36 electrons with spin and two valleys in a two-dimensional parabolic dot

N = 36 electrons with spin and two valleys have H = Σ½(pᵢ² + rᵢ²) + ΣV(rᵢⱼ) on ℝ², in oscillator units, with V = 4/r for each of 630 pair distances r. E is the ground-state energy.

Bounds are rounded outwards (lower ones down, upper ones up), and the constants in the tangent bound in the safe direction. Gaps come from the printed numbers.

Filling shells gives 4 × 1 + 8 × 2 + 12 × 3 + 12 × 4 = 104 for V = 0, of which 103 is internal. Keeping fractions x of the internal kinetic energy and y of the trap leaves 103√(xy).

Tangent: convexity in r² gives 1/r ≥ 3/(2 × 5.3) − r²/(2 × 5.3³). Over 630 pairs that uses 36 × 4/5.3³ ≤ 0.967242 of the trap, so E ≥ 1 + 103√0.032758 + 3780/5.3, at least 732.84.

Pairs: give them 0.9 of the kinetic energy and 0.99 of the trap, as 1.8p²/36 + 0.99r²/72 + 4/r each. Its levels are certified to be at least 1.1861 if even and 1.1880 if odd, and the Young diagram [4⁹] allows the most even pairs, (630 − 90)/2 = 270. So E ≥ 1 + 103√(0.1 × 0.01) + 270 × 1.1861 + 360 × 1.1880 ≥ 752.18. Giving them everything, as Hall and Post do, yields 753.12, which is better.

Onsager: centre a countercharge 36 on the centre of mass, ρ = 0, with surface density ∝ √(7.05² − ρ²). In the plane its potential is at least 27π(1 − ρ²/99.405)/7.05, and its self-energy is 388.8π/7.05. Spreading each electron on a sphere of radius 7.05/√108 costs at most √108/7.05. As field energy is positive, ΣV + 0.96829 × ½Σρᵢ² ≥ 4 × (259.883 − 53.067) up to rounding, so E ≥ 1 + 103√0.03171 + 827.264, at least 846.60.

From above, average the C(16, 12) determinants of least quanta at internal frequency Ω. By relative quanta q, with 1/r in units of √(πΩ/2):
q | pairs | ⟨1/r⟩ | product
0 | 3363/32 | 1 | 105.0938
1 | 3135/16 | 1/2 | 97.9688
2 | 3393/32 | 1/2 | 53.0156
3 | 1029/8 | 3/8 | 48.2344
4 | 1557/32 | 3/8 | 18.2461
5 | 615/16 | 5/16 | 12.0117
6 | 231/32 | 5/16 | 2.2559
The sum is 336.8263, so the energy is 1 + 51.5(Ω + 1/Ω) + 1688.5967√Ω, and Ω = 0.15 gives E ≤ 1006.05.

Relative to the shift 1006.05 − 104, the gaps are 30% for the tangent, 28% for pairs and 18% for Onsager, so 846.60 ≤ E ≤ 1006.05.

For other N:
N | free | tangent point | tangent bound | radius | Onsager | Ω | upper
18 | 38 | 4.25 | 226.21 | 5.65 | 240.65 | 0.18 | 310.04
35 | 100 | 5.25 | 698.84 | 7 | 805.03 | 0.15 | 959.44
37 | 108 | 5.35 | 767.50 | 7.1 | 888.88 | 0.15 | 1053.57
72 | 292 | 6.7 | 2349.90 | 8.85 | 2877.32 | 0.13 | 3241.61